Raising a lower bound with batches of operators: 6 electrons in 5 orbitals of carbamic acid with its H5–N–C–O3 dihedral at 150°

Carbamic acid (CH₃NO₂, SMILES NC(=O)O, with its heavy atoms numbered from the left), turned about its N–C bond so that the dihedral H5–N–C–O3 is 150° (from 180°). Bond lengths in Å: N–C 1.35; C–O3 1.20. We keep 6 electrons in 5 atom-centred combinations of RHF/cc-pVDZ orbitals, and freeze the other 26. They are 1 = sp(N→C), 2 = sp(C→N), 3 = p(C), 4 = p(O3), 5 = p(N).

Let a_p and b_p remove an up and a down electron from orbital p, and E_pq = a_p†a_q + b_p†b_q. Then H = Σ h_pq E_pq + ½ Σ (pq|rs) (E_pq E_rs − δ_qr E_ps) is defined by these rounded integrals, with h_pq = h_qp and (pq|rs) = (qp|rs) = (rs|pq). Any others are set to zero. That can drop small repulsion integrals. With that and the rounding, this H is only a model of the active space. Energies are in millihartree.
h11 = −3126, h22 = −2718, h33 = −2352, h44 = −2155, h55 = −2665, h12 = −624, h13 = −4, h15 = 6, h23 = −6, h24 = −5, h25 = 12, h34 = −161, h35 = −113, h45 = 1
(11|11) = 954, (11|22) = 569, (11|33) = 412, (11|44) = 264, (11|55) = 686, (22|22) = 844, (22|33) = 638, (22|44) = 361, (22|55) = 425, (33|33) = 642, (33|44) = 379, (33|55) = 337, (44|44) = 796, (44|55) = 227, (55|55) = 670
(12|12) = 18, (13|13) = 2, (15|15) = 74, (23|23) = 73, (24|24) = 2, (25|25) = 6, (34|34) = 7, (35|35) = 4
(11|12) = 20, (11|23) = 2, (11|34) = −9, (11|35) = 3, (11|45) = 8, (22|12) = 32, (22|34) = −13, (22|35) = 3, (33|12) = 5, (33|23) = 2, (33|34) = −3, (33|35) = −8, (44|12) = −11, (44|15) = −4, (44|24) = 2, (44|25) = −6, (44|34) = −3, (44|35) = −8, (44|45) = 7, (55|12) = 2, (55|34) = −6, (55|35) = −2, (55|45) = 8
(12|35) = 6, (13|15) = 5, (13|23) = 2, (13|25) = 3, (15|23) = 19, (15|24) = −2, (15|25) = 8, (23|24) = −7, (23|25) = 10

E₀ is the lowest energy of this finite-basis H for 6 electrons with total spin 0. ⟨H⟩ is linear in the moments γ_pq = ⟨E_pq⟩ and Γ(pq|rs) = ⟨E_pq E_rs⟩ − δ_qr γ_ps, the spin-free one- and two-electron reduced density matrices (RDMs). As H is real, we can take the state to be real, with γ_pq = γ_qp and Γ(pq|rs) = Γ(rs|pq) = Γ(qp|sr). Minimizing ⟨H⟩ over all values of the moments that meet a chosen set of necessary conditions is a semidefinite program, and gives a lower bound (the variational 2-RDM method, or bootstrap).

Our operators are the excitations E_pq, the triplet excitations M_pq = √6 b_p†a_q, the singlet pairs S_pq = b_q a_p + b_p a_q, the triplet pairs T_pq = √6 a_q a_p, the hole pairs S† and T†, and c_p = √2 a_p and c†. The square roots only clear fractions. Averaging a state over all directions of its spin leaves γ and Γ unchanged, so we always do so, for trial states too. Then γ and Γ determine the averages of our operators' products.

The N-representability conditions that we impose are:
- Sum rules, two for the number of electrons and one for the total spin: Σ γ_pp = 6, Σ_r Γ(pq|rr) = 5γ_pq and Σ_r Γ(pr|rq) = −γ_pq.
- Box bounds: 0 ≤ γ_pp ≤ 2, 0 ≤ Γ(pp|qq) ≤ 4, and any other γ is within ±1 and Γ within ±2.
- ⟨A†A⟩ ≥ 0 for each single operator A above.
- The square O†O has ⟨O†O⟩ ≥ 0 for every real combination O of the operators in a chosen basis, so that their moment matrix ⟨A†B⟩ is positive semidefinite. It has a block for each type of operator, and the constant 1 counts as type E. Complete blocks give the P (S, T), Q (S†, T†) and G (E, M) conditions.

This H is small enough to diagonalize, so we do that first. To make a trial state, we take the main kets of the exact lowest state, and optimize and round their amplitudes. This trial state, which we don't normalize, gives an upper bound. In its kets, pq creates the singlet pair a_p†b_q† + a_q†b_p†, and pp creates a_p†b_p†.
ψ = 200|12 44 55⟩ + 193|11 44 55⟩ + 159|22 44 55⟩ + 147|12 34 55⟩ + 146|11 34 55⟩ + 109|22 34 55⟩ + 94|11 35 44⟩ + 78|12 35 44⟩ − 64|11 33 45⟩ + 56|11 33 55⟩ + 52|12 33 55⟩ − 50|12 33 45⟩ + 47|22 35 44⟩ + 38|22 33 55⟩ − 29|22 33 45⟩ + 26|11 33 44⟩ + 17|12 33 44⟩ + 8|22 33 44⟩ − 6|11 22 44⟩ + 5|14 23 55⟩ + 5|15 23 44⟩ − 5|33 44 55⟩ − 4|11 22 34⟩ − 2|15 24 33⟩
Its energy is U ≈ −10614.078, and its correlation energy, counted from the determinant of its most occupied natural orbitals, is 35. The orbitals hold 1.14, 0.86, 0.70, 1.49 and 1.82 electrons, each rounded separately. By the gap we mean U minus the lower bound, and by a gain or loss a rise or fall of the lower bound. We also solve with complete blocks beforehand, and use that bound and E₀ to judge our progress and decide when to stop.

We start from the 12 operators that come nearest to annihilating ψ, and add 49 by a quick search that, after each solve, takes the candidate with the highest estimated gain per operator. That gives this basis:
Block E: all but E21, E25, E34, E35, E41, E43, E45 and E55
Block M: all but M11, M12, M13, M21, M22, M23, M25, M34, M41, M43 and M55
Block S: S11, S12, S22, S55
Block S†: all but S14†, S24† and S45†
Block T: T12, T34, T45
Block T†: all but T13†, T15† and T25†
Block c†: c3†, c4†, c5†
The bound is then −10648.7.

For a large molecule, one solve for each operator is too slow, so here we add batches of up to 4. A candidate is an operator or small group that would give its block a negative eigenvalue at the minimizer, and its square is that of the lowest eigenvector. In each round we shortlist up to 80 candidates, by cheap estimates that use ψ. Choices are made before rounding, and ties or very near ties are broken arbitrarily. Gains, losses and computed bounds follow from the rounded gaps, so a very small gain or loss shows as zero. Moments, matrix entries, weights and other diagnostics are each rounded from unrounded values, so they can disagree in the last digits, or show as zero when small. Numbers are computed in floating point unless they are called proved. Proved bounds are rounded outwards, and the windows between them come from the printed numbers, as do percentages. By the minimizer we mean the optimal moments, taken near their analytic centre if they aren't unique.

If a square averages to −v at the minimizer, forcing it up to zero should raise the bound by about kv²/2, where k is its stiffness. A new operator often gains more than that, since it allows other squares too. One extra solve gives the stiffness of every square: 1/k = gᵀ(∇²Φ)⁻¹g, where g is the gradient of that average with respect to the independent moments, and Φ = −μ Σ log det is the interior-point solver's barrier, summed over the blocks and scalar inequalities, at the central path's point with μ = gap/200.

Candidates can overlap, if they push the minimizer the same way. With C_ij = g_iᵀ(∇²Φ)⁻¹g_j, the overlap of two is C_ij/√(C_ii C_jj), and a batch's joint estimate is the maximum of w·v − wᵀCw/2 over weights w ≥ 0. We fill batches in several ways: by violation per operator, by estimate per operator, by whatever adds most to the joint estimate per operator, and by estimate within each of the two most promising blocks, if that gives a full batch that is new. To offset the factors √6, we divide the violations in blocks M, T and T† by 3 before comparing them. We then solve again for each batch and keep the best. The gains of single candidates and pairs are shown only for comparison, and the pairs are mostly those with the lowest and highest overlaps.

The dual solution is a certificate: it writes ⟨H⟩ as the bound plus nonnegative terms, such as weighted squares. A term's slack is its value in ψ, so the slacks add up to the gap and show where the bound, or ψ, falls short. In a tight certificate, an operator's square can therefore have a large weight only if the operator nearly annihilates ψ. A certificate's split into squares isn't unique, so squares that we quote in different places can come from different splits.

Round 1. The gap is 34.6.
Slack in each block or other part of the certificate, leaving out any that rounds to zero: E 19.3, M 4.1, S 0.4, S† 9.4, T† 1.4.
Terms with most slack, taking at most one from each block: the square of E22 + 0.85 E12 + 0.65 E33 − 2.55 + … with weight 239 has 10; the square of S44† + 0.53 S34† + 0.3 S55† + 0.25 S33† + … with weight 109 has 7.
The off-diagonal moments that lower the minimizer's energy most, relative to ψ, are γ34 = 0.84 (0.79 in ψ; coefficient −322 in ⟨H⟩, counting every term with this moment), Γ(23|32) = −0.35 (−0.30 in ψ; coefficient 73 in ⟨H⟩) and Γ(22|34) = 0.75 (0.68 in ψ; coefficient −26 in ⟨H⟩).
The candidates in any of the batches:
add | lowest eigenvector of the enlarged matrix | eigenvalue −v | eigenvector's square in ψ | k | kv²/2 | gain
E43 | 0.6 E43 + 0.6 E12 − 0.4 E44 − 0.2 E11 + … | −0.52 | 0.049 | 0.18 | <0.1 | 12.3
M11 | 0.6 M45 + 0.5 M54 + 0.4 M35 − 0.07 M11 + … | −0.0045 | 0.038 | 2000 | <0.1 | 0.0
M13 | 0.8 M13 − 0.6 M14 − 0.2 M31 − 0.2 M15 + … | −0.35 | 0.047 | 78 | 4.8 | 7.7
M23 | 0.6 M24 − 0.6 M23 + 0.5 M14 − 0.2 M15 + … | −0.78 | 0.10 | 0.068 | <0.1 | 0.5
M41 | 0.6 M41 − 0.6 M32 + 0.4 M31 − 0.4 M42 + … | −0.81 | 0.090 | 0.053 | <0.1 | 2.7
M55 | 0.6 M55 + 0.5 M54 + 0.4 M35 + 0.4 M45 + … | −0.083 | 0.016 | 160 | 0.6 | 0.7
S33, S34, S44 | 0.6 S34 − 0.6 S33 − 0.4 S44 + 0.2 S12 + … | −0.32 | 0.046 | 150 | 7.7 | 16.0
S45 | 0.8 S22 − 0.6 S12 + 0.06 S11 + 0.01 S45 + … | −0.00013 | 0.0060 | 22000 | <0.1 | 0.0
S24† | 0.6 S24† + 0.5 S13† + 0.5 S23† − 0.3 S25† + … | −0.42 | 0.048 | 0.21 | <0.1 | 0.0
Some pairs of them:
one | other | overlap | gain from both
E43 | M23 | 1.00 | 12.9
E43 | S24† | 1.00 | 12.8
M11 | S45 | 0.00 | 0.0
M13 | M55 | −0.09 | 9.8
The batches:
filled by | candidates | sum of estimates | joint estimate | gain
most violated | E43; S24†; M41; M23 | 0.0 | <0.1 | 13.3
highest estimates | M13; S33, S34, S44 | 12.5 | 7.5 | 16.1
best joint estimate | M13; S33, S34, S44 | 12.5 | 7.5 | 16.1
block S only | S33, S34, S44; S45 | 7.7 | 7.5 | 16.0
block M only | M13; M55; M23; M11 | 5.4 | 5.6 | 12.8
We keep M13, S33, S34 and S44. To see why M13 and M14 go together, note that M13|12 34 55⟩ = M14|12 44 55⟩ and M13|14 23 55⟩ = −M14|12 44 55⟩. In ψ, |12 34 55⟩, |14 23 55⟩ and |12 44 55⟩ have amplitudes 147, 5 and 200, so they cancel in M13 − 0.71 M14. Its square averages to 0.34 in ψ, against 0.82 for M13 alone. The new certificate has M13 in the square of M42 + 0.95 M13 − 0.61 M51 − 0.43 M14 − 0.28 M15 + …, with weight 4.0, and its cross terms with M13 supply 4.3 of the coefficient 6 of Γ(11|35) in ⟨H⟩.

Round 2. The gap is 18.51.
Slack by part: E 12.7, M 1.6, S 1.5, S† 2.1, T† 0.6.
Terms with most slack: the square of E22 + 0.98 E12 + 0.53 E33 − 2.51 + … with weight 246 has 9.4.
Off the diagonal, the energy is lowered most by Γ(23|32) = −0.37 (−0.30 in ψ; coefficient 73 in ⟨H⟩), γ35 = 0.490 (0.477 in ψ; coefficient −226 in ⟨H⟩) and Γ(12|12) = 0.387 (0.420 in ψ; coefficient 18 in ⟨H⟩).
The candidates in any of the batches:
add | eigenvector | −v | in ψ | k | kv²/2 | gain
E21 | 0.6 E54 + 0.5 E22 − 0.5 E21 + 0.3 E33 + … | −0.14 | 0.021 | 0.14 | <0.01 | 11.54
E35 | 0.5 E12 + 0.3 E22 − 0.07 E35 − 0.7 + … | −0.0015 | 0.0053 | 86000 | 0.10 | 2.02
E43 | 0.6 E43 + 0.6 E12 − 0.3 E11 − 0.3 E44 + … | −0.52 | 0.047 | 0.091 | 0.01 | 0.84
E45 | 0.7 E12 − 0.5 E45 − 0.4 E11 + 0.3 E22 + … | −0.12 | 0.045 | 0.12 | <0.01 | 0.01
M23 | 0.6 M23 − 0.5 M14 − 0.5 M24 + 0.4 M13 + … | −0.89 | 0.053 | 0.032 | 0.01 | 1.53
M41 | 0.6 M41 − 0.5 M32 + 0.5 M31 − 0.3 M42 + … | −0.95 | 0.057 | 0.029 | 0.01 | 0.90
S13, S23 | 0.8 S23 − 0.5 S13 − 0.2 S34 + 0.2 S33 + … | −0.063 | 0.015 | 740 | 1.5 | 2.54
S35 | 0.6 S33 − 0.5 S34 − 0.4 S12 − 0.1 S35 + … | −0.0012 | 0.0053 | 8000 | 0.01 | 0.02
S45 | 0.7 S34 − 0.4 S33 − 0.4 S44 − 0.2 S45 + … | −0.069 | 0.028 | 0.26 | <0.01 | 0.01
S24† | 0.6 S24† + 0.5 S23† + 0.5 S13† − 0.3 S25† + … | −0.43 | 0.040 | 0.12 | 0.01 | 0.36
T25† | 0.7 T14† + 0.5 T24† + 0.4 T25† − 0.2 T34† + … | −0.0081 | 0.0023 | 2100 | 0.07 | 0.12
Some pairs of them:
one | other | overlap | gain from both
E21 | E45 | 1.00 | 11.63
E21 | S35 | 0.00 | 11.94
E43 | M23 | 1.00 | 2.07
S13, S23 | S35 | −0.24 | 3.26
The batches:
filled by | candidates | sum of estimates | joint estimate | gain
most violated | E43; S24†; M41; M23 | 0.04 | 0.01 | 2.39
highest estimates | S13, S23; E35; T25† | 1.67 | 1.5 | 4.29
best joint estimate | S13, S23; S35; M41 | 1.52 | 1.6 | 3.26
block S only | S13, S23; S35; S45 | 1.51 | 1.6 | 3.26
block E only | E35; E43; E21; E45 | 0.11 | 0.11 | 12.03
We keep E21, E35, E43 and E45. The operator E21 − 1.2 E22 takes an electron from the antibonding combination of sp(N→C) and sp(C→N), φ1 − 1.2φ2 (where φ_p is orbital p), which holds only 0.013 electrons. So its square averages to only 0.041 in ψ, against 1.7 for E21 alone. The new certificate has E21 in the square of E22 + 0.78 E12 − 0.6 E21 − 1.31 + …, with weight 254.

Round 3. The gap is 6.48.
Terms with most slack: the square of E32 + 0.87 E23 + 0.74 E13 − 0.48 E31 + … with weight 67 has 1.2; the square of S34 − 0.91 S33 − 0.46 S44 + 0.1 S12 + … with weight 49 has 0.9.
The candidates in any of the batches:
add | eigenvector | −v | in ψ | k | kv²/2 | gain
E25 | 0.6 E14 + 0.5 E15 + 0.5 E25 + 0.4 E24 + … | −0.064 | 0.016 | 0.053 | <0.01 | 0.20
E41 | 0.7 E41 + 0.7 E52 + 0.2 E31 − 0.2 E42 + … | −0.11 | 0.010 | 0.022 | <0.01 | 0.62
M23 | 0.7 M13 + 0.5 M23 − 0.3 M14 − 0.3 M24 + … | −0.034 | 0.0066 | 970 | 0.56 | 0.66
M34 | 0.6 M44 − 0.6 M53 + 0.5 M34 − 0.2 M33 + … | −0.061 | 0.0027 | 430 | 0.80 | 2.29
M43 | 0.8 M43 − 0.5 M45 + 0.3 M33 − 0.2 M35 + … | −0.057 | 0.0061 | 790 | 1.3 | 2.04
M55 | 0.6 M44 + 0.6 M33 + 0.5 M55 − 0.2 M53 + … | −0.012 | 0.0026 | 2400 | 0.17 | 1.09
S35 | 0.8 S33 − 0.4 S35 − 0.3 S34 − 0.2 S12 + … | −0.019 | 0.0052 | 2100 | 0.38 | 0.48
S14† | 0.7 S14† + 0.5 S13† + 0.2 S15† + 0.2 S23† + … | −0.035 | 0.014 | 600 | 0.37 | 1.04
S24† | 0.7 S15† + 0.6 S24† + 0.2 S23† − 0.07 S13† + … | −0.12 | 0.010 | 0.018 | <0.01 | 0.04
S45† | 0.6 S45† + 0.6 S34† + 0.4 S33† − 0.3 S44† + … | −0.027 | 0.0006 | 1700 | 0.62 | 0.61
Some pairs of them:
one | other | overlap | gain from both
E25 | E41 | 1.00 | 0.72
E41 | S24† | 1.00 | 0.75
M23 | S35 | −0.36 | 1.47
M34 | S14† | 0.52 | 2.67
The batches:
filled by | candidates | sum of estimates | joint estimate | gain
most violated | S24†; E41; E25; S14† | 0.37 | 0.37 | 2.31
highest estimates | M43; M34; S45†; M23 | 3.28 | 2.2 | 2.84
best joint estimate | M43; M23; M55; S35 | 2.41 | 2.4 | 2.87
block M only | M43; M34; M23; M55 | 2.83 | 2.3 | 2.93
We keep M23, M34, M43 and M55. The operator M34 + 1.6 M44 puts an electron into the bonding combination of p(C) and p(O3), φ3 + 1.6φ4, which already holds 1.97 electrons. So its square averages to only 0.066 in ψ, against 2.7 for M34 alone. The new certificate has M34 in the square of M44 − 0.88 M43 + 0.6 M34 + 0.07 M55 + …, with weight 37, and its cross terms with M34 supply −3.0 of the coefficient −12 of Γ(34|55) in ⟨H⟩.

Round 4. The gap is 3.55.
Slack by part: E 2.05, M 0.45, S 0.06, S† 0.70, T† 0.29.
The candidates in any of the batches:
add | eigenvector | −v | in ψ | k | kv²/2 | gain
E25 | 0.6 E14 + 0.5 E15 + 0.5 E25 + 0.4 E24 + … | −0.060 | 0.016 | 0.030 | <0.01 | 0.24
E34 | 0.4 E43 + 0.4 E33 + 0.4 E22 − 0.2 E34 + … | −0.0032 | 0.00089 | 7300 | 0.04 | 0.28
E41 | 0.7 E52 + 0.7 E41 + 0.2 E31 + 0.2 E32 + … | −0.10 | 0.010 | 0.012 | <0.01 | 0.15
M11 | 0.6 M43 − 0.5 M44 + 0.4 M33 + 0.08 M11 + … | −0.011 | 0.0070 | 12000 | 0.73 | 0.74
M12 | 0.6 M43 − 0.6 M45 − 0.3 M44 + 0.3 M12 + … | −0.071 | 0.073 | 0.023 | <0.01 | 0.72
M21 | 0.6 M54 + 0.5 M43 + 0.4 M33 − 0.2 M21 + … | −0.045 | 0.047 | 0.052 | <0.01 | 0.89
M22 | 0.6 M43 − 0.5 M44 + 0.4 M33 − 0.08 M22 + … | −0.011 | 0.0068 | 12000 | 0.73 | 0.74
M41 | 0.8 M52 − 0.6 M41 + 0.2 M42 − 0.1 M51 + … | −0.094 | 0.021 | 0.010 | <0.01 | 0.03
S13, S23 | 0.8 S23 − 0.5 S13 + 0.1 S12 − 0.1 S22 + … | −0.0068 | 0.0085 | 5900 | 0.14 | 0.14
S35 | 0.6 S12 − 0.5 S33 − 0.4 S22 + 0.3 S35 + … | −0.0045 | 0.0028 | 2400 | 0.02 | 0.06
S45 | 0.7 S12 − 0.5 S22 − 0.3 S34 + 0.2 S45 + … | −0.0029 | 0.0022 | 2100 | 0.01 | 0.03
S14† | 0.7 S14† + 0.4 S13† − 0.4 S15† + 0.3 S23† + … | −0.016 | 0.013 | 950 | 0.12 | 0.14
S24† | 0.8 S15† + 0.6 S24† + 0.1 S23† − 0.1 S13† + … | −0.11 | 0.011 | 0.010 | <0.01 | 0.02
S45† | 0.7 S45† + 0.5 S55† + 0.4 S35† − 0.3 S12† + … | −0.0044 | 0.00085 | 6000 | 0.06 | 0.08
Some pairs of them:
one | other | overlap | gain from both
E25 | E41 | 1.00 | 0.34
M41 | S35 | 0.00 | 0.08
M41 | S24† | 1.00 | 0.04
S35 | S14† | −0.30 | 0.26
The batches:
filled by | candidates | sum of estimates | joint estimate | gain
most violated | S24†; E41; E25; M41 | 0.00 | <0.01 | 0.37
highest estimates | M11; M22; S14†; S45† | 1.64 | 0.89 | 0.89
best joint estimate | M11; S14†; S35; E34 | 0.91 | 1.1 | 1.22
block M only | M11; M22; M12; M21 | 1.46 | 0.70 | 1.31
block S only | S13, S23; S35; S45 | 0.17 | 0.19 | 0.33
We keep M11, M12, M21 and M22. The operator M21 + 1.2 M11 puts an electron into the bonding combination of sp(C→N) and sp(N→C), φ2 + 1.2φ1, which already holds 1.99 electrons. So its square averages to only 0.066 in ψ, against 1.8 for M21 alone. The new certificate has M21 in the square of M12 + 0.81 M22 + 0.79 M43 − 0.74 M21 − 0.65 M11 + …, with weight 16, and its cross terms with M21 supply 58 of the coefficient 64 of Γ(12|22) in ⟨H⟩.

Round 5. The gap is 2.244.
Terms with most slack: the square of E32 + 0.69 E52 + 0.49 E51 + 0.38 E23 + … with weight 122 has 0.35; the square of T12† + 0.17 T34† + 0.08 T45† − 0.06 T35† + … with weight 230 has 0.32.
Off the diagonal, the energy is lowered most by Γ(23|32) = −0.321 (−0.298 in ψ; coefficient 73 in ⟨H⟩), Γ(23|23) = −0.019 (−0.005 in ψ; coefficient 73 in ⟨H⟩) and Γ(15|15) = −0.017 (−0.011 in ψ; coefficient 74 in ⟨H⟩).
The candidates in any of the batches:
add | eigenvector | −v | in ψ | k | kv²/2 | gain
E25 | 0.6 E32 + 0.5 E51 + 0.3 E52 − 0.2 E25 + … | −0.00081 | 0.0020 | 250000 | 0.082 | 0.144
E34 | 0.4 E33 + 0.4 E43 + 0.4 E22 − 0.2 E34 + … | −0.0035 | 0.0010 | 8200 | 0.050 | 0.181
E41 | 0.6 E41 + 0.4 E32 − 0.4 E23 − 0.3 E42 + … | −0.0068 | 0.0050 | 7200 | 0.17 | 0.180
S13 | 0.8 S12 − 0.5 S22 − 0.4 S11 + 0.004 S13 + … | −0.0000067 | 0.00065 | 590000 | <0.001 | 0.000
S14 | 0.8 S12 − 0.5 S22 − 0.4 S11 + 0.003 S14 + … | −0.0000079 | 0.00065 | 590000 | <0.001 | 0.000
S35 | 0.6 S12 − 0.5 S33 − 0.4 S22 + 0.4 S35 + … | −0.012 | 0.0040 | 2000 | 0.14 | 0.199
S45 | 0.6 S12 − 0.5 S22 − 0.3 S34 + 0.2 S45 + … | −0.0092 | 0.0044 | 1700 | 0.072 | 0.115
T13†, T25† | 0.7 T25† − 0.5 T13† + 0.3 T24† + 0.3 T14† + … | −0.0059 | 0.0025 | 5900 | 0.10 | 0.128
Some pairs of them:
one | other | overlap | gain from both
E34 | E41 | −0.56 | 0.700
S13 | S14 | 0.99 | 0.000
S14 | S35 | 0.01 | 0.200
S35 | S45 | 0.90 | 0.218
The batches:
filled by | candidates | sum of estimates | joint estimate | gain
most violated | S35; S45; E41; E34 | 0.432 | 0.49 | 1.058
highest estimates | E41; S35; E25; S45 | 0.464 | 0.31 | 0.536
best joint estimate | E41; E34; T13†, T25† | 0.320 | 0.56 | 0.847
block S only | S35; S45; S14; S13 | 0.212 | 0.15 | 0.220
We keep E34, E41, S35 and S45. The operator E34 + 2.7 E54 puts an electron into the bonding combination of p(C) and p(N), φ3 + 2.7φ5, which already holds 1.99 electrons. So its square averages to only 0.067 in ψ, against 1.7 for E34 alone. The new certificate has E34 in the square of E33 + 0.84 E22 − 0.4 E54 − 0.23 E34 − 2.41 + …, with weight 102.

With 20 operators added, the bound is −10615.264 and the gap is 1.186. We stop here, because little is left to gain in this way.

To judge what completing one block would gain, we can add up kv²/2 over the negative eigenvectors that it would have at the last minimizer:
block | lowest eigenvalue | Σ kv²/2 | gain
E | −0.00092 | 0.044 | 0.098
M | −0.0043 | 0.031 | 0.045
S | −0.000084 | 0.001 | 0.003
S† | −0.0028 | 0.040 | 0.068
T | 0.0032 | 0 | 0.000
T† | −0.0032 | 0.077 | 0.106
Completing every block, which gives all of P, Q and G, would leave a gap of 0.969. Adding the T1 and T2 conditions as well, ⟨O†O + OO†⟩ ≥ 0 for every cubic O, would leave 0.144.

The sum-of-squares certificate for the conditions that we chose, rounded to rational numbers and verified in exact arithmetic, proves E₀ ≥ −10615.265. These are some of its main squares:
weight | operator | slack
233 | E22 + 0.83 E12 + 0.7 E33 − 1.57 + … | 0.13
106 | E52 + 0.91 E32 − 0.38 E31 + 0.34 E13 + … | 0.18
62 | E11 − 0.6 E12 + 0.54 E53 − 1.39 + … | 0.03
58 | S34† + 0.61 S33† − 0.3 S35† − 0.04 S11† + … | 0.01
53 | S12† + 0.62 S11† + 0.52 S22† + 0.22 S35† + … | 0.06
44 | M12 − 0.88 M11 − 0.63 M21 + 0.61 M53 + … | 0.06
The operator E52 + 0.4 E32 puts an electron into the bonding combination of p(N) and p(C), φ5 + 0.4φ3, which already holds 1.99 electrons. So its square averages to only 0.0044 in ψ, against 0.071 for E52 alone.

With the trial state, we have proved −10615.265 ≤ E₀ ≤ −10614.078, a window of 1.187, or 3.4% of ψ's correlation energy. Our earlier diagonalization gave E₀ ≈ −10614.216, so the lower bound is off by 1.049 and the upper by 0.138.